Ising model on the bcc lattice, with J₁, J₂, J₃, J₄, J₅ and J₇

The infinite bcc lattice consists of the integer points (x, y, z) with all three coordinates even or all odd, with metric R² = x² + y² + z². Each site has a spin σ = ±1, and H = Σ J σᵢσⱼ, counting each pair once, with couplings labelled by symmetry class.

class | R² | example | pairs per site
1 | 3 | (0,0,0) to (1,1,1) | 4
2 | 4 | (0,0,0) to (2,0,0) | 3
3 | 8 | (0,0,0) to (2,2,0) | 6
4 | 11 | (0,0,0) to (3,1,1) | 12
5 | 12 | (0,0,0) to (2,2,2) | 4
7 | 19 | (0,0,0) to (3,3,1) | 12

Bound the ground-state energy per site, E₀, for (J₁, J₂, J₃, J₄, J₅, J₇) = (−20, −3, 7, 1, 3, −1), (3, −1, 1, −1, 1, −1), (20, −9, 6, −5, −2, −2) and (6, 5, 4, 1, 2, 1).

With spatial averages C = ⟨σᵢσⱼ⟩, the energy per site is E = 4J₁C₁ + 3J₂C₂ + 6J₃C₃ + 12J₄C₄ + 4J₅C₅ + 12J₇C₇. An inequality that holds in every state of a small cluster can be averaged over all the cluster's symmetry images. That makes it a linear constraint on these moments in any configuration, periodic or not. Below, a, b, c, … are the values on a cluster's sites, in order, and brackets give the classes of their pairs. Each step adds a constraint that the last optimum violates, and minimizes E again. The steps were picked from a wider search, with the final certificate known.

For (−20, −3, 7, 1, 3, −1), E = −80C₁ − 9C₂ + 42C₃ + 12C₄ + 12C₅ − 12C₇. Term by term, E ≥ −167 at the moments (C₁, C₂, C₃, C₄, C₅, C₇) = (1, 1, −1, −1, −1, 1).
On the triangle a (0,0,0), b (2,2,0), c (1,1,1) [ac, bc in class 1; ab in 3], ⟨(a+b−c)²⟩ = 3 − 4C₁ + 2C₃ ≥ 1, as the sum is odd, so L₁ = 1 − 2C₁ + C₃ ≥ 0. It was −2 at the last optimum; now linear programming gives E ≥ −87 at (0, 1, −1, −1, −1, 1).
On the triangle a (−2,0,0), b (0,0,0), c (1,1,1) [bc in 1; ab in 2; ac in 4], (a−b+c)² ≥ 1 gives L₂ = 1 − C₁ − C₂ + C₄ ≥ 0. It was −1; now E ≥ −78 at (0, 0, −1, −1, −1, 1).
On a (0,0,0), b (2,2,0), c (−1,−1,1), d (1,1,1), e (0,0,2) [ac, ad, bd, ce, de in 1; ae in 2; ab, cd in 3; be in 5; bc in 7], ⟨(a+b−c−d+e)²⟩ = 5 − 10C₁ + 2C₂ + 4C₃ + 2C₅ − 2C₇ ≥ 1, so L₃ = 2 − 5C₁ + C₂ + 2C₃ + C₅ − C₇ ≥ 0. It was −2; now E ≥ −63 at (0, 1, −1, 0, −1, 0).
On a (0,0,0), b (2,0,0), c (0,2,0), d (1,1,1), e (0,0,2) [ad, bd, cd, de in 1; ab, ac, ae in 2; bc, be, ce in 3], ⟨(b+c+e−a−d)²⟩ = 5 − 4C₁ − 6C₂ + 6C₃ ≥ 1, so L₄ = 2 − 2C₁ − 3C₂ + 3C₃ ≥ 0. It was −4; now E ≥ −341/7 at (1/7, −1/7, −5/7, −1, −5/7, −1).
On a (0,0,0), b (1,1,1), c (3,1,1), d (1,3,1), e (0,0,2) [ab, be in 1; ae, bc, bd in 2; cd in 3; ac, ad, ce, de in 4], ⟨(a−b+c+d+e)²⟩ = 5 − 4C₁ − 2C₂ + 2C₃ + 8C₄ ≥ 1, so L₅ = 2 − 2C₁ − C₂ + C₃ + 4C₄ ≥ 0. It was −20/7; now E ≥ −43 at (1/2, 1/3, 0, −1/6, −5/6, −1).
The certificate is E + 43 = L₁ + 4L₂ + 12L₃ + 5L₄ + 2L₅, in which no term is negative. From above, a search of periodic cells suggests σ = −1 only where x − z ≡ 0, 2 mod 8 (4-site cell). Per cell 4 of 16, 4 of 12, 12 of 24, 28 of 48, 8 of 16 and 28 of 48 pairs are antiparallel, and the moments are (1/2, 1/3, 0, −1/6, 0, −1/6), so E₀ = −43.
Relative to the ordering energy (a uniformly random configuration’s energy minus this one’s), 43, the gap went 288%, 102%, 81%, 47%, 13%, 0, and dropping one constraint reopens it to 1.5% (L₁), 9.3% (L₂), 60% (L₃), 47% (L₄) or 13% (L₅). The simpler choice of σ = +1 everywhere has moments (1, 1, 1, 1, 1, 1), so the certificate's nonzero term is L₅ = 4, and it lies 2·4 = 8 above the lower bound.

For (3, −1, 1, −1, 1, −1), E = 12C₁ − 3C₂ + 6C₃ − 12C₄ + 4C₅ − 12C₇. With L₁ to L₅, E ≥ −47 at (−1, 1/3, −1, 1, −1, 1).
On (0,−2,0), (−2,0,0), (1,1,3) [ab in 3; ac, bc in 7], (a+b−c)² ≥ 1 gives L₆ = 1 + C₃ − 2C₇ ≥ 0. It was −2; now E ≥ −37 at (−1, 1, −1/3, 1, −1, 1/3).
On (0,0,0), (1,1,1), (2,2,2) [ab, bc in 1; ac in 5], (a+b+c)² ≥ 1 gives L₇ = 1 + 2C₁ + C₅ ≥ 0. It was −2; now E ≥ −29 at (−1, 1, −1/3, 1, 1, 1/3).
On the sites of L₂, (b+c−a)² ≥ 1 gives L₈ = 1 + C₁ − C₂ − C₄ ≥ 0. It was −2; now E ≥ −23 at (−1, −1, −1, 1, 1, 0).
On (−2,0,0), (1,1,1), (0,2,2) [bc in 1; ab in 4; ac in 5], (b+c−a)² ≥ 1 gives L₉ = 1 + C₁ − C₄ − C₅ ≥ 0. It was −2; now E ≥ −67/3 at (−1/3, −1/3, −1, 1, −1/3, 0).
On (1,3,−1), (0,0,0), (3,1,1) [ab, bc in 4; ac in 5], (a−b+c)² ≥ 1 gives L₁₀ = 1 − 2C₄ + C₅ ≥ 0. It was −4/3; now E ≥ −18 at (−1/2, 0, −1, 1/2, 0, 0).
On a (1,1,−1), b (−2,0,0), c (0,0,0), d (1,−1,1), e (0,2,2) [ac, cd in 1; bc in 2; ad, ce in 3; ab, ae, bd, de in 4; be in 5], ⟨(a−b+c+d−e)²⟩ = 5 + 4C₁ − 2C₂ − 8C₄ + 2C₅ ≥ 1, so L₁₁ = 2 + 2C₁ − C₂ − 4C₄ + C₅ ≥ 0. It was −1; now E ≥ −77/5 at (−3/5, 1/5, −13/15, 1/5, 1/5, 1/15).
On a (2,0,0), b (0,2,0), c (1,1,1), d (3,3,1), e (0,0,2) [ac, bc, ce in 1; ab, ae, be, cd in 3; ad, bd in 4; de in 7], ⟨(a+b+c−d+e)²⟩ = 5 + 6C₁ + 4C₃ − 4C₄ − 2C₇ ≥ 1, so L₁₂ = 2 + 3C₁ + 2C₃ − 2C₄ − C₇ ≥ 0. It was −2, but (−3/5, 1/5, 7/15, 1/5, 1/5, 11/15) still reaches −77/5.
On (0,0,0), (1,1,1), (3,3,1) [ab in 1; bc in 3; ac in 7], (a+b−c)² ≥ 1 gives L₁₃ = 1 + C₁ − C₃ − C₇ ≥ 0. It was −4/5; now E ≥ −103/7 at (−3/7, 3/7, 1/21, 1/7, −1/7, 11/21).
On a (2,0,0), b (0,2,0), c (1,1,1), d (0,0,2), e (3,3,3), add these lines, whose means follow the arrows:
  ac + bc + cd → 3C₁
  ab + ad + bd → 3C₃
  −ce → −C₅
  −(ae + be + de) → −3C₇
Over 2⁵ states the least sum is −2, so L₁₄ = 2 + 3C₁ + 3C₃ − C₅ − 3C₇ ≥ 0. It was −4/7; now E ≥ −43/3 at (−1/3, 5/9, 1/9, 1/9, −1/3, 5/9).
The certificate is E + 43/3 = (14/3)L₆ + (5/3)L₇ + 3L₁₁ + (2/3)L₁₃ + (2/3)L₁₄. Take σ = +1 only where z ≡ 0 mod 3 (3-site cell, C11b order). Per cell 8 of 12, 2 of 9, 8 of 18, 16 of 36, 8 of 12 and 8 of 36 pairs are antiparallel, which matches the optimum, so E₀ = −43/3.
Relative to the ordering energy, 43/3, the gap went 228%, 158%, 102%, 60%, 56%, 26%, 7.4%, 7.4%, 2.7%, 0, and dropping one constraint reopens it to 26% (L₆), 12% (L₇), 14% (L₁₁), 7.4% (L₁₃) or 2.7% (L₁₄). For general couplings the multipliers are (2J₃ + 4J₄ + 8J₅ − 4J₁ − 4J₂ − 16J₇)/3 on L₆, (2J₁ − J₂ + 2J₃ + 10J₄ + 8J₅ + 2J₇)/3 on L₇, 4J₄ − 4J₂ on L₈, J₂ − 4J₄ on L₁₁, (2J₁ + 2J₂ − 10J₃ − 2J₄ − 4J₅ − 10J₇)/3 on L₁₃ and (2J₁ + 2J₂ + 2J₃ − 2J₄ − 4J₅ + 2J₇)/3 on L₁₄. Varying J₃ alone, the proof holds for 0 ≤ J₃ ≤ 6/5.

For (20, −9, 6, −5, −2, −2), E = 80C₁ − 27C₂ + 36C₃ − 60C₄ − 8C₅ − 24C₇. With L₁ to L₁₄, E ≥ −457/7 at (−1/7, 3/7, −1/3, 3/7, 3/7, 1/21).
On a (−1,−1,−1), b (0,0,0), c (2,0,0), d (0,2,0), e (1,1,1) [ab, be, ce, de in 1; bc, bd in 2; cd in 3; ac, ad in 4; ae in 5], ⟨(c+d+e−a−b)²⟩ = 5 + 4C₁ − 4C₂ + 2C₃ − 4C₄ − 2C₅ ≥ 1, so L₁₅ = 2 + 2C₁ − 2C₂ + C₃ − 2C₄ − C₅ ≥ 0. It was −16/21; now E ≥ −323/5 at (−3/5, 1/5, 1/5, 1/5, 1/5, 1/5).
On a (1,1,−1), b (−2,0,0), c (0,0,0), d (0,2,0), e (1,1,1) [ac, ad, ce, de in 1; ae, bc, cd in 2; bd in 3; ab, be in 4], ⟨(a−b+c+d+e)²⟩ = 5 + 8C₁ + 2C₂ − 2C₃ − 4C₄ ≥ 1, so L₁₆ = 2 + 4C₁ + C₂ − C₃ − 2C₄ ≥ 0. It was −4/5; now E ≥ −63 at (−1/2, 1/3, 0, 1/6, 0, 1/6).
The certificate is E + 63 = 3L₇ + 7L₁₁ + 3L₁₂ + 7L₁₄ + 11L₁₅ + 2L₁₆. Take σ = −1 only where 3x − z ≡ 0, 2 mod 8 (4-site cell). Per cell 12 of 16, 4 of 12, 12 of 24, 20 of 48, 8 of 16 and 20 of 48 pairs are antiparallel, which matches the optimum, so E₀ = −63.
Relative to the ordering energy, 63, the gap went 3.6%, 2.5%, 0, and dropping one constraint reopens it to 5.1% (L₁₁), 6.3% (L₁₂), 4.4% (L₁₄), 3.6% (L₁₅) or 2.5% (L₁₆). Dropping just L₇ costs nothing. For general couplings the multipliers are J₁ − J₂ + 4J₄ + 2J₅ + J₇ on L₇, (2J₅ − J₁ − J₂ − 3J₃ − 5J₄ − 11J₇)/2 on L₁₁, (3J₂ + 9J₃ − 3J₄ + 18J₇)/2 on L₁₂, (J₄ − J₂ − 3J₃ − 14J₇)/2 on L₁₄, (J₁ − 2J₂ + 2J₄ − 2J₅ + 5J₇)/2 on L₁₅ and (J₁ + J₂ − 3J₃ − J₄ − 2J₅ − J₇)/2 on L₁₆. Varying J₇ alone, the proof holds for −7/3 ≤ J₇ ≤ −1.

For (6, 5, 4, 1, 2, 1), E = 24C₁ + 15C₂ + 24C₃ + 12C₄ + 8C₅ + 12C₇. With L₁ to L₁₆, E ≥ −367/5 at (−3/5, −1, −1, −4/5, 1/5, −1).
On a (−1,−1,−1), b (0,0,0), c (2,2,0), d (1,1,1), e (2,0,2), f (0,2,2) [ab, bd, cd, de, df in 1; bc, be, bf, ce, cf, ef in 3; ad in 5; ac, ae, af in 7], ⟨(2a+b+c+d+e+f)²⟩ = 9 + 12C₁ + 12C₃ + 4C₅ + 12C₇ ≥ 1, so L₁₇ = 2 + 3C₁ + 3C₃ + C₅ + 3C₇ ≥ 0. It was −28/5; now E ≥ −383/9 at (−5/9, −1, −1/9, −1, 1/9, −1/27).
On a (0,0,0), b (2,0,0), c (0,2,0), d (2,2,0), e (0,0,2), f (2,0,2), g (0,2,2) [ab, ac, ae, bd, bf, cd, cg, ef, eg in 2; ad, af, ag, bc, be, ce, df, dg, fg in 3; bg, cf, de in 5], ⟨(a+b+c+d+e+f+g)²⟩ = 7 + 18C₂ + 18C₃ + 6C₅ ≥ 1, so L₁₈ = 1 + 3C₂ + 3C₃ + C₅ ≥ 0. It was −20/9; now E ≥ −107/3 at (−7/9, −7/9, 1/9, −1, 1, −1/3).
On a (0,0,0), b (2,0,0), c (0,2,0), d (2,2,0), e (1,1,1), f (0,0,2), g (2,0,2), k (0,2,2), l (2,2,2) [ae, be, ce, de, ef, eg, ek, el in 1; ab, ac, af, bd, bg, cd, ck, dl, fg, fk, gl, kl in 2; ad, ag, ak, bc, bf, bl, cf, cl, dg, dk, fl, gk in 3; al, bk, cg, df in 5], ⟨(a+b+c+d+e+f+g+k+l)²⟩ = 9 + 16C₁ + 24C₂ + 24C₃ + 8C₅ ≥ 1, so L₁₉ = 1 + 2C₁ + 3C₂ + 3C₃ + C₅ ≥ 0. It was −14/9; now E ≥ −233/8 at (−5/8, −7/8, 5/8, −1, 1, −1).
On a (1,−1,−1), b (−1,1,−1), c (1,1,−1), d (0,0,0), e (2,0,0), f (0,2,0), g (2,2,0), k (−1,−1,1), l (1,−1,1), m (−1,1,1), o (1,1,1), p (0,0,2), r (2,0,2), s (0,2,2), t (2,2,2) [ad, ae, bd, bf, cd, ce, cf, cg, dk, dl, dm, do, el, eo, fm, fo, go, kp, lp, lr, mp, ms, op, or, os, ot in 1; ac, al, bc, bm, co, de, df, dp, eg, er, fg, fs, gt, kl, km, lo, mo, pr, ps, rt, st in 2; ab, ak, ao, bk, bo, cl, cm, dg, dr, ds, ef, ep, et, fp, ft, gr, gs, ko, lm, pt, rs in 3; af, ag, ap, ar, be, bg, bp, bs, cp, cr, cs, ct, ek, em, fk, fl, gl, gm, kr, ks, ls, lt, mr, mt in 4; am, bl, ck, dt, es, fr, gp in 5; as, at, br, bt, gk, kt in 7], ⟨(a+b+c+d+e+f+g+k+l+m+o+p+r+s+t)²⟩ = 15 + 52C₁ + 42C₂ + 42C₃ + 48C₄ + 14C₅ + 12C₇ ≥ 1, so L₂₀ = 7 + 26C₁ + 21C₂ + 21C₃ + 24C₄ + 7C₅ + 6C₇ ≥ 0. It was −75/2; now E ≥ −11 at (0, −2/3, 1/12, 1/4, 3/4, −1).
The certificate is E + 11 = 3L₁₇ + (1/2)L₁₈ + L₁₉ + (1/2)L₂₀. Take σ = −1 only where z ≡ 0, 1 mod 4 (4-site cell, B11 order). Per cell 8 of 16, 4 of 12, 16 of 24, 24 of 48, 16 of 16 and 24 of 48 pairs are antiparallel, and the moments are (0, 1/3, −1/3, 0, −1, 0), so E₀ = −11.
Relative to the ordering energy, 11, the gap went 567%, 287%, 224%, 165%, 0, and dropping one constraint reopens it to 81% (L₁₇), 4.1% (L₁₈), 5.9% (L₁₉) or 165% (L₂₀). The simpler choice of σ = −1 only where x − z ≡ 0 mod 4 (2-site cell) has moments (0, −1/3, −1/3, 0, 1, 0), so the certificate's nonzero term is L₁₇ = 2, and it lies 3·2 = 6 above the lower bound.

The searches whose results were kept took 3 s.